Lowest level of a quantum-well structure with 350 meV barriers

In this cross-section the outer rectangles reach to infinity. The inner columns are 4, 6 and 8 nm wide, and the inner rows, from the top, 6 and 4 nm high.

  1   [2]   3   [4]   5
  6   [7]  [8]  [9]  10
[11] [12] [13] [14]  15
 16   17   18   19   20

Brackets mark the well material, with V = 0 and effective mass m = 0.067. Elsewhere V = 350 meV and m = 0.1. Bound the lowest level E of −∇·c∇ + V in the plane, where c = (38.1/m) meV·nm², and its binding energy below the continuum of the quantum wells. Where is the coarse lower bound's slack?

Bounds, including those on the binding energy, are rounded outwards (lower ones down, upper ones up). Gaps and binding energies come from the printed bounds.

In meV and nm, c = 568.7 in the well and 381.0 outside. Motion along any one column or row costs at least that line's one-dimensional lowest level ε.

line | well widths | ε ≥
column 1, 6, 11, 16 | 4 nm | 110
column 2, 7, 12, 17 | unbounded | 0
column 3, 8, 13, 18 | 10 nm | 32.6
column 4, 9, 14, 19 | unbounded | 0
column 5, 10, 15, 20 | no well | 350
row 1, 2, 3, 4, 5 | 4 nm and 8 nm | 45.3
row 6, 7, 8, 9, 10 | 18 nm | 12.5
row 11, 12, 13, 14, 15 | unbounded | 0
row 16, 17, 18, 19, 20 | no well | 350

The outermost lines put the continuum's edge between 45.3914 and 45.3915. With ε as the potential along the other axis, and the smaller c throughout, the adiabatic bound is E ≥ 21.1 by columns and 26.7 by rows. Hard walls around an 18×10 nm rectangle give E ≤ 568.7×53π²/4050 ≤ 73.5, too high to show binding.

Hersch's method gives each shared border its own number p, and adds p∫ψ² over that border to the energy on one side and −p∫ψ² on the other, which changes nothing in total. Each rectangle then separates into intervals with these Robin coefficients at their ends (c∂ψ/∂n + pψ = 0), and E is at least the lowest rectangle's level. The table gives each interval's two coefficients and its ground state, with rounded constants and coordinates measured within the rectangle, and adds up the exact levels, each rounded down.

rectangle | x ends: ground state | y ends: ground state | level ≥
1 | (open, −344): exp(0.903x) | (−34, open): exp(−0.0892y) | 350 − 310.6 − 3.1 = 36.3
2 | (344, 210): cos(0.421x − 0.96) | (−190, open): exp(−0.334y) | 100.7 − 63.5 = 37.2
3 | (−210, −246): cosh(0.652x − 1.2) | (−240, open): exp(−0.630y) | 350 − 162.0 − 151.2 = 36.8
4 | (246, 344): sin(0.270(8−x) + 0.42) | (−54, open): exp(−0.0950y) | 41.5 − 5.2 = 36.3
5 | (−344, open): exp(−0.903x) | (−22, open): exp(−0.0577y) | 350 − 310.6 − 1.3 = 38.1
6 | (open, −320): exp(0.840x) | (−124, 34): cosh(0.332(6−y) + 0.28) | 350 − 268.8 − 42.2 = 39.0
7 | (320, −72): sin(0.154x + 0.27) | (22, 190): sin(0.202(6−y) + 0.54) | 13.4 + 23.3 = 36.7
8 | (72, −22): cos(0.0909x − 0.95) | (50, 240): sin(0.236(6−y) + 0.51) | 4.7 + 31.7 = 36.4
9 | (22, 350): sin(0.185(8−x) + 0.29) | (56, 54): cos(0.171y − 0.52) | 19.5 + 16.6 = 36.1
10 | (−350, open): exp(−0.919x) | (44, 22): cos(0.161y − 0.62) | 350 − 321.6 + 9.8 = 38.2
11 | (open, −160): exp(0.281x) | (334, 124): sin(0.380y + 0.57) | −45.1 + 81.9 = 36.8
12 | (160, −76): sinh(0.0237x + 0.085) | (344, −22): sin(0.255y + 0.40) | −0.4 + 37.0 = 36.6
13 | (76, 6): cos(0.140x − 0.76) | (348, −50): sin(0.211y + 0.33) | 11.1 + 25.3 = 36.4
14 | (−6, 352): sin(0.157(8−x) + 0.25) | (350, −56): sin(0.200y + 0.31) | 14.0 + 22.6 = 36.6
15 | (−352, open): exp(−0.924x) | (242, −44): sin(0.181y + 0.28) | 350 − 325.3 + 12.5 = 37.2
16 | (open, −84): exp(0.220x) | (open, −334): exp(0.877y) | 350 − 18.6 − 292.8 = 38.6
17 | (84, −46): sinh(0.0386x + 0.18) | (open, −344): exp(0.903y) | 350 − 0.6 − 310.6 = 38.8
18 | (46, 4): cos(0.135x − 0.73) | (open, −348): exp(0.913y) | 350 + 6.9 − 317.9 = 39.0
19 | (−4, 246): sin(0.158(8−x) + 0.24) | (open, −350): exp(0.919y) | 350 + 9.5 − 321.6 = 37.9
20 | (−246, open): exp(−0.646x) | (open, −242): exp(0.635y) | 350 − 158.9 − 153.8 = 37.3

Hence E ≥ 36.1, set by rectangle 9. Subdividing tightens this. Each row below uses the optimal p on its grid for the lower bound, and Rayleigh–Ritz with piecewise biquadratic functions for the upper one. Those end in exponential tails.

parts per inner side | per open side | numbers p | lower | upper | gap/binding | time
1 | 1 | 31 | 36.45 | 40.87 | 59% | 7 ms
2 | 2 | 142 | 37.42 | 38.20 | 10% | 20 ms
4 | 4 | 604 | 37.74 | 37.91 | 2.3% | 60 ms
8 | 8 | 2488 | 37.839 | 37.879 | 0.53% | 0.3 s
16 | 17 | 10676 | 37.8670 | 37.8769 | 0.13% | 1.9 s

It binds by 7.5145 to 7.5245 meV (the table divides by the first), where the adiabatic bound allows 18.7 and the certificate 9.3.

With undivided rectangles, the best p makes all 20 levels equal, and their Lagrange multipliers act as probabilities. On the best trial state the 20 inequalities have a total slack of 37.8769 − 36.45 ≈ 1.4. The shares, uncertified, are:

rectangle | multiplier | trial probability | slack
9 | 29.0% | 31.0% | 20.7%
8 | 22.3% | 22.4% | 9.5%
4 | 21.2% | 16.8% | 18.2%
13 | 9.5% | 9.9% | 0.5%
14 | 8.5% | 9.9% | 0.6%
7 | 4.2% | 4.4% | 1.1%
12 | 2.2% | 2.2% | 0.7%
3 | 0.9% | 1.0% | 42.0%
2 | 0.4% | 0.4% | 2.8%
11 | 0.4% | 0.3% | 1.2%
6 | 0.1% | 0.2% | 2.4%
the other nine together | 1.3% | 1.4% | 0.3%
sum as rounded | 100.0% | 99.9% | 100.0%